Two strictly correlated electrons in a dome-shaped cloud with an exponential core

In continuous three-dimensional space, two electrons have a density ρ that is the sum of a part ∝ exp(−2r), holding 1, and a part ∝ (1 − r²/16)² for r < 4, holding 1. Pairs at distance d repel with w = exp(−d/2)/d. V is the least mean repulsion of any plan, a joint distribution of the two positions with density ρ.

Bounds on the repulsion are rounded outwards (lower ones down, upper ones up). Gaps come from the printed numbers.

The distance is at most r₁ + r₂, with equality on opposite sides of the centre. Its mean is therefore at most ∫rρ = 1·1.5 + 1·2.1875 = 3.6875, and as w is falling and convex, V ≥ w(∫rρ) ≥ 0.0429. Convexity also makes it best to match small radii with large ones, since swapping partners brings two distances closer together whenever one pair has both larger radii. With N(r) the mean number within r, the optimal plan has N(r₁) = t and N(r₂) = 2 − t, for t uniform in (0, 1). The two radii meet at r = 1.79.

To bound its energy, cut t into K equal slices. Since w is convex, a pair's mean repulsion in a slice is at least w at its mean distance (Jensen), and at most the chord of w there, drawn across all distances that the positions' ranges allow (w at the least, if they are unbounded). For K = 5, with the chords from unrounded radii:
t | inner radius | outer radius | mean distance | repulsion ≥ | ≤
0 to 0.2 | 0 to 0.719 | 3.03 to ∞ | 0.501 + 3.42 | 0.0359 | 0.0728
0.2 to 0.4 | 0.719 to 1.02 | 2.64 to 3.03 | 0.87365 + 2.8234 | 0.0425 | 0.0443
0.4 to 0.6 | 1.02 to 1.28 | 2.33 to 2.64 | 1.152 + 2.482 | 0.0447 | 0.0460
0.6 to 0.8 | 1.28 to 1.54 | 2.05 to 2.33 | 1.410 + 2.191 | 0.0458 | 0.0470
0.8 to 1 | 1.54 to 1.79 | 1.79 to 2.05 | 1.6645 + 1.9223 | 0.0463 | 0.0475

Averaging over the slices, with the last upper bound standing for V in gap/V:
K | V ≥ | V ≤ | gap/V | time
1 | 0.0429 | 0.2278 | 427% | <0.01 s
2 | 0.0430 | 0.0849 | 97% | <0.01 s
5 | 0.04304 | 0.05152 | 20% | <0.01 s
20 | 0.04318 | 0.04429 | 2.6% | 0.03 s
100 | 0.043241 | 0.043376 | 0.31% | 0.1 s
500 | 0.0432523 | 0.0432642 | 0.028% | 0.6 s

The dual certificate is the Kantorovich potential u, with u′(r) = w′(r + f), where f is the partner's radius, and u(∞) = 0. Then u(r₁) + u(r₂) − w(d) is greatest on the plan, where it equals 0.1524, so V = ∫ρu − 0.1524. Uncertified values:
r | N(r) | f | w(r + f) | u(r) | u(f)
0.21 | 0.010 | 4.22 | 0.0246 | 0.1507 | 0.0263
0.39 | 0.049 | 3.54 | 0.0357 | 0.1464 | 0.0417
0.63 | 0.150 | 3.152 | 0.0399 | 0.1395 | 0.0529
0.88 | 0.303 | 2.813 | 0.0427 | 0.1315 | 0.0636
1.1 | 0.460 | 2.543 | 0.0444 | 0.1241 | 0.0727
1.3 | 0.613 | 2.312 | 0.0455 | 0.1171 | 0.0808
1.5 | 0.771 | 2.094 | 0.0461 | 0.1100 | 0.0886
1.7 | 0.928 | 1.8853 | 0.0464 | 0.1028 | 0.0961
1.9 | 1.083 | 1.686 | 0.0464 | 0.0955 | 0.1033
2.2 | 1.307 | 1.40 | 0.0459 | 0.0848 | 0.1135
2.6 | 1.575 | 1.052 | 0.0441 | 0.0708 | 0.1258
3.2 | 1.867 | 0.5971 | 0.0394 | 0.0514 | 0.1405